Two-sided bounds on the ionization energies of dinitrogen tetroxide

Dinitrogen tetroxide, N₂O₄, has the SMILES [O-][N+](=O)[N+](=O)[O-], whose order numbers its heavy atoms. It is held planar, with these (y, z) in Å and their images under y → −y and z → −z: O1 (1.10, −1.35), N2 (0, −0.89). Ĥ is the Coulomb Hamiltonian of 12 electrons (34 more are frozen) in 10 orbitals: 5b₁u² 4b₂u² 4b₃g² 1b₁g² 1au² 6ag² of Hartree–Fock (RHF) in cc-pVDZ, and the span of their 4 most occupied MP2 natural virtuals. Its rounded integrals define a finite-basis problem, not the continuum one. Energies are in eV, with totals counted from E(RHF) = −408.062 Eh. The Fock levels are 5b₁u −19.18, 4b₂u −16.15, 4b₃g −14.73, 1b₁g −14.41, 1au −14.12, 6ag −12.69, 2b₃u 3.64, 6b₁u 5.78, 2b₂g 5.97 and 7ag 22.05. Percentages are uncertified weights of vectors in excitations i → a of the RHF determinant (only the largest are listed).

ψ is the lowest of 1820 ¹Ag states (in D₂h). Bound the vertical ionization energies I₁ ≤ I₂ ≤ …, counted within each symmetry, to ²Ag, ²Au and ²B₁g states of N₂O₄⁺ in the same orbitals, with trial spaces of up to n + 1 holes and n particles (1h, 2h1p, …) and sharp floors under higher levels. Bounds are rounded outwards. Widths are taken from the printed bounds; other table entries, intermediate steps and diagnostics use unrounded values.

As exceptions, the intervals for I + ε and comparisons between bounds come from the printed numbers. In the tables, the Ritz value θ₁ is an upper bound, and so is rounded up.

A converged Temple bound fixes ψ's energy at −3.5848. Counted from there, Ritz values θ_j are upper bounds on I_j. Let W be the Gram matrix of their residuals, with W₁₁ = σ₁². Let β_m be level m + 1, rounded down after an untimed diagonalization and proved by a Cholesky factorization, so that I_(m+1) ≥ β_m. If θ_m < β_m, the eigenvalues of the m×m matrix θ_j δ_jk − W_jk/√((β_m − θ_j)(β_m − θ_k)) are lower bounds on I₁ to I_m (Lehmann; Temple for m = 1).

²Ag has 3480 states, beginning with 85% 6ag hole, 54% 4b₃g 1au → 2b₃u, 34% 4b₃g 1au → 2b₃u and 41% 4b₃g 1b₁g → 2b₂g, and β₁ = 19.70, β₂ = 21.21 and β₃ = 22.25. The bare 6ag hole has θ = 12.693 + 3.585, and 22% of its variance is from 2h1p terms; its largest part is 14% 1b₁g 1au 6ag → 2b₃u 2b₂g. At 4h3p, θ₁ = 11.767, θ₂ = 19.853, W₁₁ = 10.98, W₂₂ = 8.453 and |W₁₂| = 0.1654. Temple gives I₁ ≥ 11.767 − 10.98/(19.70 − 11.767) ≈ 10.38. For m = 2 the diagonal is 11.767 − 10.98/9.443 = 10.60 and 19.853 − 8.453/1.357 = 13.62, and the coupling 0.1654/√(9.443×1.357) = 0.0462, so I₁ ≥ 10.60 and I₂ ≥ 13.62.
space | size | ms | θ₁ | σ₁ | I₁ ≥ (m = 1) | I₁ ≥ (m = 2) | I₁ ≥ (m = 3) | I₂ without β₁
1h | 1 | 8 | 16.28 | 12.5 | −29.16 | – | – | –
2h1p | 21 | 22 | 14.79 | 10.8 | −8.87 | – | – | ≤ 23.34
3h2p | 177 | 24 | 11.99 | 4.81 | 8.99 | −65.37 | −392 | [9.48, 20.78]
4h3p | 763 | 68 | 11.77 | 3.31 | 10.38 | 10.60 | 10.71 | [13.62, 19.86]
5h4p | 1837 | 580 | 11.616 | 1.03 | 11.485 | 11.506 | 11.516 | [19.11, 19.73]
6h5p | 2889 | 2500 | 11.608 | 0.525 | 11.573 | 11.578 | 11.581 | [19.660, 19.702]
At 4h3p, m = 3 is 1.3 times as tight as Temple. At 3h2p, m = 3 is 130 times looser than Temple.

²Au has 3460 states, beginning with 86% 1au hole, 70% 4b₃g 6ag → 2b₃u, 58% 4b₃g 6ag → 2b₃u and 77% 1b₁g 6ag → 6b₁u, and β₁ = 18.40, β₂ = 19.40 and β₃ = 22.61. The bare 1au hole has θ = 14.124 + 3.585, and 15% of its variance is from 2h1p terms; its largest part is 12% 1b₁g 6ag → 6b₁u. At 3h2p, Temple gives I₁ ≥ 14.428 − 3.849²/(18.40 − 14.428) ≈ 10.69.
space | size | ms | θ₁ | σ₁ | I₁ ≥ (m = 1) | I₁ ≥ (m = 2) | I₁ ≥ (m = 3)
1h | 1 | 7 | 17.71 | 10.5 | −141 | – | –
2h1p | 17 | 21 | 16.66 | 9.46 | −34.56 | – | –
3h2p | 173 | 22 | 14.43 | 3.85 | 10.69 | – | −17.40
4h3p | 757 | 65 | 14.26 | 2.36 | 12.90 | 5.59 | 13.56
5h4p | 1863 | 640 | 14.178 | 0.715 | 14.056 | 14.079 | 14.116
6h5p | 2855 | 2300 | 14.1728 | 0.265 | 14.1561 | 14.1593 | 14.1644
At 6h5p, m = 3 is 2.0 times as tight as Temple. At 3h2p, m = 3 is 8.5 times looser than Temple.

²B₁g has 3460 states, beginning with 86% 1b₁g hole, 50% 4b₂u 6ag → 2b₃u, 43% 4b₂u 6ag → 2b₃u and 31% 4b₃g 6ag → 2b₂g, and β₁ = 18.97, β₂ = 19.85 and β₃ = 22.15. The bare 1b₁g hole has θ = 14.411 + 3.585, and 15% of its variance is from 2h1p terms; its largest part is 12% 1au 6ag → 6b₁u. At 3h2p, Temple gives I₁ ≥ 14.661 − 3.874²/(18.97 − 14.661) ≈ 11.17.
space | size | ms | θ₁ | σ₁ | I₁ ≥ (m = 1) | I₁ ≥ (m = 2) | I₁ ≥ (m = 3)
1h | 1 | 7 | 18.00 | 10.5 | −94.71 | – | –
2h1p | 17 | 20 | 16.91 | 9.50 | −26.87 | – | –
3h2p | 173 | 22 | 14.67 | 3.87 | 11.17 | – | −73.09
4h3p | 757 | 63 | 14.49 | 2.37 | 13.22 | 4.61 | 12.89
5h4p | 1863 | 580 | 14.407 | 0.716 | 14.293 | 14.311 | 14.339
6h5p | 2855 | 2300 | 14.4015 | 0.267 | 14.3858 | 14.3883 | 14.3922
At 6h5p, m = 3 is 1.7 times as tight as Temple. At 3h2p, m = 3 is 25 times looser than Temple.

The best bounds, including those from β, compare with Koopmans' theorem (ε is the Fock level, as rounded) as follows, for the distinct tabulated levels enclosed to within 2 eV:
state | largest part | I | width/I | Koopmans' −ε | I + ε
1 ²Ag | 85% 6ag hole | [11.581, 11.608] | 0.23% | 12.69 | [−1.109, −1.082]
1 ²Au | 86% 1au hole | [14.1644, 14.1728] | 0.059% | 14.12 | [0.0444, 0.0528]
1 ²B₁g | 86% 1b₁g hole | [14.3922, 14.4015] | 0.065% | 14.41 | [−0.0178, −0.0085]
2 ²Ag | 54% 4b₃g 1au → 2b₃u | [19.70, 19.702] | 0.010% | – | –